Do 2sσ and 3dσ cross in FN¹⁵⁺?

An electron in ℝ³ has H = −½Δ − 9/r_A − 7/r_B in atomic units, with A and B fixed R apart. In ξ = (r_A+r_B)/R and η = (r_B−r_A)/R, the level 2sσ has axial angular momentum m = 0, one node in ξ and no node in η, and 3dσ has m = 0, no node in ξ and 2 nodes in η (the names are those of the united atom). Are their energies E(R) ever equal?

Bounds are rounded outwards (lower ones down, upper ones up). The column "apart by at least" and the percentage come from the printed bounds.

2sσ starts from charge 16's 2s as −32 + 1344R². At large R, 2sσ becomes A's n = 2 parabolic state with n₁ = 1, n₂ = 0, at −81/8. There it is about −81/8 − 7/R + 7/(3R²).
3dσ starts from charge 16's 3d as −128/9 − (512/45)R². 1sσ, 2pσ and 3dσ never cross, so at large R they end at −81/2 (n = 1 on A), −49/2 (n = 1 on B) and −81/8 (n = 2 on A), 3dσ with parabolic numbers n₁ = 0, n₂ = 1. There it is about −81/8 − 7/R − 7/(3R²).
These series put 2sσ lower at small R and 3dσ lower at large R.

With E = −2p²/R², 2r_Ar_B(H−E) is the sum of X = −∂(ξ²−1)∂ + p²(ξ²−1) − 16Rξ on ξ > 1 and Y = −∂(1−η²)∂ + p²(1−η²) − 2Rη on |η| < 1. 2sσ pairs X's second eigenvalue α with Y's lowest β, and 3dσ the lowest with the third. As α + β grows with p and vanishes at the level, a level is above a trial energy exactly when its α + β > 0 there. On Laguerre and Legendre series, X and Y are diagonal plus a sum of squares. Dropping the squares beyond a cut gives exact floors under α and β, and zeroing the coefficients beyond it gives ceilings.
At R = 0.4 and p = 1.2, 2sσ has α ≤ −1.7 and β ≤ 0.8, so α + β ≤ −0.9; 3dσ has α ≥ −6.4 and β ≥ 6.7, so α + β ≥ 0.3. So 2sσ < −2(1.2/0.4)² < 3dσ.
At R = 0.7 and p = 2.1, 2sσ has α ≥ −1.4 and β ≥ 2.0, so α + β ≥ 0.6; 3dσ has α ≤ −9.0 and β ≤ 8.4, so α + β ≤ −0.6. So 3dσ < −2(2.1/0.7)² < 2sσ.
Hence they cross between 0.4 and 0.7. At 0.7, cuts at N Laguerre and L Legendre terms give:
N | L | 3dσ | 2sσ | apart by at least | time
3 | 4 | [−24.9, −19.6] | [−17.3, −17.0] | 2.3 | 9 ms
3 | 6 | [−20.01, −19.96] | [−17.08, −17.07] | 2.88 | 9 ms

Bisecting [0.4, 0.7], with cuts that enclose each level to 1/30 of their difference before rounding:
R | 2sσ | 3dσ | lower | N, L (each the larger of the two levels')
0.5 | [−18.97, −18.95] | [−18.26, −18.24] | 2sσ | 3, 6
0.6 | [−18.0, −17.9] | [−19.4, −19.3] | 3dσ | 3, 6
0.55 | [−18.41, −18.39] | [−18.89, −18.87] | 3dσ | 3, 6
0.52 | [−18.74, −18.72] | [−18.52, −18.51] | 2sσ | 3, 6
0.54 | [−18.52, −18.50] | [−18.76, −18.75] | 3dσ | 3, 7
0.53 | [−18.616, −18.615] | [−18.638, −18.637] | 3dσ | 4, 7
0.525 | [−18.673, −18.671] | [−18.576, −18.574] | 2sσ | 4, 7
0.528 | [−18.638, −18.637] | [−18.613, −18.612] | 2sσ | 4, 7
0.529 | [−18.6265, −18.6264] | [−18.6252, −18.6250] | 2sσ | 5, 7
A crossing lies in [0.529, 0.53], a range of 0.19%. The product RE falls as R grows, by the virial theorem, so the energy there is between 0.53×(−18.616)/0.529 ≥ −18.652 and 0.529×(−18.626)/0.53 ≤ −18.590, using long cuts for 2sσ's floor at 0.53 and its ceiling at 0.529.

There, uncertified, 2sσ has kinetic energy 12.7, ⟨ξ⟩ = 1.88 and ⟨η⟩ = 0.48 in its eigenfunctions of X and Y, and 3dσ has 25.2, 1.53 and −0.02, so the slopes differ by 12.5/0.529 ≈ 24. Both have m = 0, yet the non-crossing rule fails, because α is a further conserved quantity: about −1.34 for 2sσ and −7.33 for 3dσ.

Since RE falls, on a stretch [x, y] the difference 2sσ − 3dσ is at least (y × 2sσ's floor at y − x × 3dσ's ceiling at x)/y:
on [1.02, 1.2], (1.02×19.1 − 1.2×14.8)/1.2 ≥ 1.43;
on [0.79, 1.02], (0.79×20 − 1.02×15.4)/1.02 ≥ 0.0901;
on [0.7, 0.79], (0.7×19.9 − 0.79×16.5)/0.79 ≥ 1.13.
That excludes a crossing from 0.7 to 1.2.